Squares of differential operators for a quartic dispersion

(a) On the line, with p = −i d/dx, let H = p⁴ + (1/2)px²p + p² + x⁴. Enclose E₀, the infimum of ⟨H⟩.
(b) As in (a), with H = p⁴ + (1/2)px²p + p² + 2x⁴.

Bounds are rounded outwards (lower ones down, upper ones up). Gaps and percentages come from the rounded numbers as printed.

(a) H is real, so take ψ real. Products are reduced by parts: ∫fψψ′ = −½∫f′ψ², ∫fψ′ψ″ = −½∫f′ψ′² and ∫fψψ″ = ∫(½f″ψ² − fψ′²).

The squares
  ‖ψ″ − (1/4)x²ψ + (3/5)ψ‖² = ⟨p⁴ + (1/2)px²p − (6/5)p² + (1/16)x⁴ − (3/10)x² − 7/50⟩
  (15/16)‖x²ψ − (12/25)ψ‖² = ⟨(15/16)x⁴ − (9/10)x² + 27/125⟩
  (11/5)‖ψ′ + (8/11)xψ‖² = ⟨(11/5)p² + (64/55)x² − 8/5⟩
  (2/55)‖xψ‖² = ⟨(2/55)x²⟩
add up to ⟨H − 381/250⟩, so E₀ ≥ 381/250 = 1.524.

Mixing xψ′ into the squares does better:
  ‖ψ″ + x²ψ + (63/40)xψ′ + (7/10)ψ‖² = ⟨p⁴ + (769/1600)px²p − (119/40)p² + x⁴ − (133/40)x² + 111/80⟩
  (31/1600)‖xψ′ + (36/31)ψ‖² = ⟨(31/1600)px²p + 9/2480⟩
  (159/40)‖ψ′ + (145/159)xψ‖² = ⟨(159/40)p² + (4205/1272)x² − 29/8⟩
  (61/3180)‖xψ‖² = ⟨(61/3180)x²⟩
These add up to ⟨H − 277/124⟩, so E₀ ≥ 277/124 > 2.233.

The state e^(−x²/2) has ⟨p⁴⟩ = 3/4, ⟨px²p⟩ = 3/4, ⟨p²⟩ = 1/2 and ⟨x⁴⟩ = 3/4, so E₀ ≤ 3/4 + 3/8 + 1/2 + 3/4 = 19/8 = 2.375.

The state (1 + x²/3)e^(−2x²/3) has ⟨p⁴⟩ = 140/249, ⟨px²p⟩ = 273/332, ⟨p²⟩ = 110/249 and ⟨x⁴⟩ = 4833/5312, so E₀ ≤ 140/249 + 273/664 + 110/249 + 4833/5312 = 37051/15936 < 2.325.

So 2.233 ≤ E₀ ≤ 2.325, a gap of 4.5% of the height above the least value of H's Weyl symbol (2.05). Numerically (uncertified) E₀ ≈ 2.3046. On the same scale the lower bounds 1.524 and 2.233 miss it by 38% and 3.5%, and the upper bounds 2.375 and 2.325 by 3.4% and 1.0%.

(b) The squares
  ‖ψ″ − (1/4)x²ψ + (1/2)ψ‖² = ⟨p⁴ + (1/2)px²p − p² + (1/16)x⁴ − (1/4)x² − 1/4⟩
  (31/16)‖x²ψ − (14/31)ψ‖² = ⟨(31/16)x⁴ − (7/4)x² + 49/124⟩
  2‖ψ′ + xψ‖² = ⟨2p² + 2x² − 2⟩
add up to ⟨H − 115/62⟩, so E₀ ≥ 115/62 > 1.854.

Mixing xψ′ into the squares does better:
  ‖ψ″ + (7/5)x²ψ + (9/5)xψ′ + (17/20)ψ‖² = ⟨p⁴ + (11/25)px²p − (7/2)p² + (49/25)x⁴ − (259/50)x² + 797/400⟩
  (1/25)‖x²ψ + (3/4)xψ′ − ψ‖² = ⟨(9/400)px²p + (1/25)x⁴ − (17/100)x² + 7/100⟩
  (3/80)‖xψ′‖² = ⟨(3/80)px²p⟩
  (9/2)‖ψ′ + (49/45)xψ‖² = ⟨(9/2)p² + (2401/450)x² − 49/10⟩
  (13/900)‖xψ‖² = ⟨(13/900)x²⟩
These add up to ⟨H − 227/80⟩, so E₀ ≥ 227/80 > 2.837.

The state e^(−x²/2) has ⟨p⁴⟩ = 3/4, ⟨px²p⟩ = 3/4, ⟨p²⟩ = 1/2 and ⟨x⁴⟩ = 3/4, so E₀ ≤ 3/4 + 3/8 + 1/2 + 3/2 = 25/8 = 3.125.

The state (1 + x²/3)e^(−5x²/6) has ⟨p⁴⟩ = 1475/1476, ⟨px²p⟩ = 131/164, ⟨p²⟩ = 145/246 and ⟨x⁴⟩ = 423/820, so E₀ ≤ 1475/1476 + 131/328 + 145/246 + 423/410 = 44573/14760 < 3.020.

So 2.837 ≤ E₀ ≤ 3.020, a gap of 6.7% of the height above the least value of H's Weyl symbol (2.73). Numerically (uncertified) E₀ ≈ 2.9821. On the same scale the lower bounds 1.854 and 2.837 miss it by 41% and 5.3%, and the upper bounds 3.125 and 3.020 by 5.2% and 1.4%.